Which solvable potential comes closest to a charge screened by an exponential cloud?

In the continuum in three dimensions, H = −½∇² + V(r) in atomic units, with V(r) = −(1/r + 0.02)e^(−0.04r). With n radial nodes, bound the levels (n = 0, ℓ = 0), (n = 0, ℓ = 2), (n = 1, ℓ = 1) and (n = 2, ℓ = 0) by pointwise comparison with solvable potentials. Errors, in brackets, are relative to the binding energy.

Bounds are rounded outwards (lower ones down, upper ones up); bounds on U − W may have an extra margin. Errors and the gap come from the printed numbers.

Let U be V plus the centrifugal term. If U − W ≥ c everywhere, min–max puts each level above c plus W's level, and U − W ≤ c puts it below. Each c is proved in interval arithmetic, for rounded parameters. Only some of the forms tried are listed. On each side the last is the best, leaving aside any that barely improves on a simpler one or whose fitted range far exceeds the state's radius. Errors are measured from the middle of the node count's interval.

For n = 0, ℓ = 0, U = −(1/r + 0.02)e^(−0.04r), and a validated node count gives −0.4800153 < E < −0.4800152.
- The Coulomb form, W = ½[s(s − 1)/r² − b/r], has the level ½[−b²/(2n + 2s)²]. With s = 1 and b = 2: W = −1/r and U − W ≥ 0, tightest at r = ∞. Adding ½[−(2/2)²] ≈ −0.5000 gives E ≥ −0.500 (4.2%).
- Kratzer, with s = 0.99 and b = 1.96: W = −0.00495/r² − 0.98/r and U − W ≥ −0.0003, tightest at r ≈ 0.50 and ∞. Adding ½[−(1.96/1.98)²] ≈ −0.4900 gives E ≥ −0.491 (2.3%).
- The Eckart form, W = ½[s(s − 1)α²/sinh²(αr) − bα coth(αr)], has the level ½[−b²/(2n + 2s)² − α²(n + s)²] if b > 2α(n + s)². With α = 0.02, s = 1 and b = 2: W = −0.02 coth(0.02r) and U − W ≥ 0.019999, tightest at r = 0 and ∞. Adding ½[−(2/2)² − 0.02²] ≈ −0.500200 gives E ≥ −0.48021 (0.041%).
- The oscillator form, W = ½[s(s − 1)/r² + b²r²], has the level ½[b(4n + 2s + 1)]. With s = 1 and b = 0.301: W = 0.0453005r² and U − W ≤ −0.6537, tightest at r ≈ 2.2. Adding ½[0.301·3] ≈ 0.4515 gives E ≤ −0.202 (58%).
- Coulomb, with s = 1 and b = 2: W = −1/r and U − W ≤ 0.02, tightest at r = 0. Adding ½[−(2/2)²] ≈ −0.5000000 gives E ≤ −0.480000 (0.0032%).
- From above, the search found no gain from moving s away from 1 in the Coulomb and oscillator forms.
The gap is 0.044%. This is how far the two best curves lie from U:
r | 0.28 | 0.66 | 1.3 | 2.4 | 3.8
probability inside r | 2% | 15% | 48% | 86% | 98%
Eckart, below | 0.000038 | 0.000087 | 0.000166 | 0.000292 | 0.000436
Coulomb, above | 4×10⁻⁷ | 0.000002 | 0.000009 | 0.000029 | 0.000071

For n = 0, ℓ = 2, U = −(1/r + 0.02)e^(−0.04r) + 3/r², and a validated node count gives −0.0360794 < E < −0.0360793.
- Eckart, with α = 0.022, s = 3 and b = 2.01: W = 0.001452/sinh²(0.022r) − 0.02211 coth(0.022r) and U − W ≥ 0.022101, tightest at r ≈ 7.1 and ∞. Adding ½[−(2.01/6)² − 0.066²] ≈ −0.058291 gives E ≥ −0.03619 (0.31%).
- Coulomb, with s = 3 and b = 1.99: W = 3/r² − 0.995/r and U − W ≤ 0.019086, tightest at r ≈ 8.4. Adding ½[−(1.99/6)²] ≈ −0.055001 gives E ≤ −0.03591 (0.47%).
- Eckart, with α = 0.02, s = 3.01 and b = 2.02: W = 0.00121002/sinh²(0.02r) − 0.0202 coth(0.02r) and U − W ≤ 0.0220629, tightest at r ≈ 14. Adding ½[−(2.02/6.02)² − 0.0602²] ≈ −0.0581083 gives E ≤ −0.036045 (0.095%).

For n = 1, ℓ = 1, U = −(1/r + 0.02)e^(−0.04r) + 1/r², and a validated node count gives −0.036273 < E < −0.036272.
- Kratzer, with s = 1.75 and b = 1.67: W = 0.65625/r² − 0.835/r and U − W ≥ 0, tightest at r ≈ 4.2 and ∞. Adding ½[−(1.67/5.5)²] ≈ −0.04610 gives E ≥ −0.0461 (27%).
- Eckart, with α = 0.022, s = 2 and b = 2.01: W = 0.000484/sinh²(0.022r) − 0.02211 coth(0.022r) and U − W ≥ 0.02178, tightest at r ≈ 7.1. Adding ½[−(2.01/6)² − 0.066²] ≈ −0.058291 gives E ≥ −0.03652 (0.68%).
- Coulomb, with s = 2 and b = 1.99: W = 1/r² − 0.995/r and U − W ≤ 0.019086, tightest at r ≈ 8.4. Adding ½[−(1.99/6)²] ≈ −0.055001 gives E ≤ −0.03591 (1.0%).

For n = 2, ℓ = 0, U = −(1/r + 0.02)e^(−0.04r), and a validated node count gives −0.0363666 < E < −0.0363665.
- Coulomb, with s = 1 and b = 2: W = −1/r and U − W ≥ 0, tightest at r = ∞. Adding ½[−(2/6)²] ≈ −0.05556 gives E ≥ −0.0556 (53%).
- Kratzer, with s = 0.93 and b = 1.9: W = −0.03255/r² − 0.95/r and U − W ≥ 0, tightest at r ≈ 1.3 and ∞. Adding ½[−(1.9/5.86)²] ≈ −0.05256 gives E ≥ −0.0526 (45%).
- Eckart, with α = 0.022, s = 1 and b = 2.01: W = −0.02211 coth(0.022r) and U − W ≥ 0.021619, tightest at r ≈ 7.1. Adding ½[−(2.01/6)² − 0.066²] ≈ −0.058291 gives E ≥ −0.03668 (0.86%).
- Coulomb, with s = 1 and b = 1.99: W = −0.995/r and U − W ≤ 0.019086, tightest at r ≈ 8.4. Adding ½[−(1.99/6)²] ≈ −0.055001 gives E ≤ −0.03591 (1.3%).
- Eckart, with α = 0.017, s = 1 and b = 2: W = −0.017 coth(0.017r) and U − W ≤ 0.0205488, tightest at r ≈ 13. Adding ½[−(2/6)² − 0.051²] ≈ −0.0568561 gives E ≤ −0.036307 (0.16%).

By these comparisons, the step from (n = 2, ℓ = 0) up to (n = 1, ℓ = 1) is between −0.00022 and 0.00077, which leaves their order open.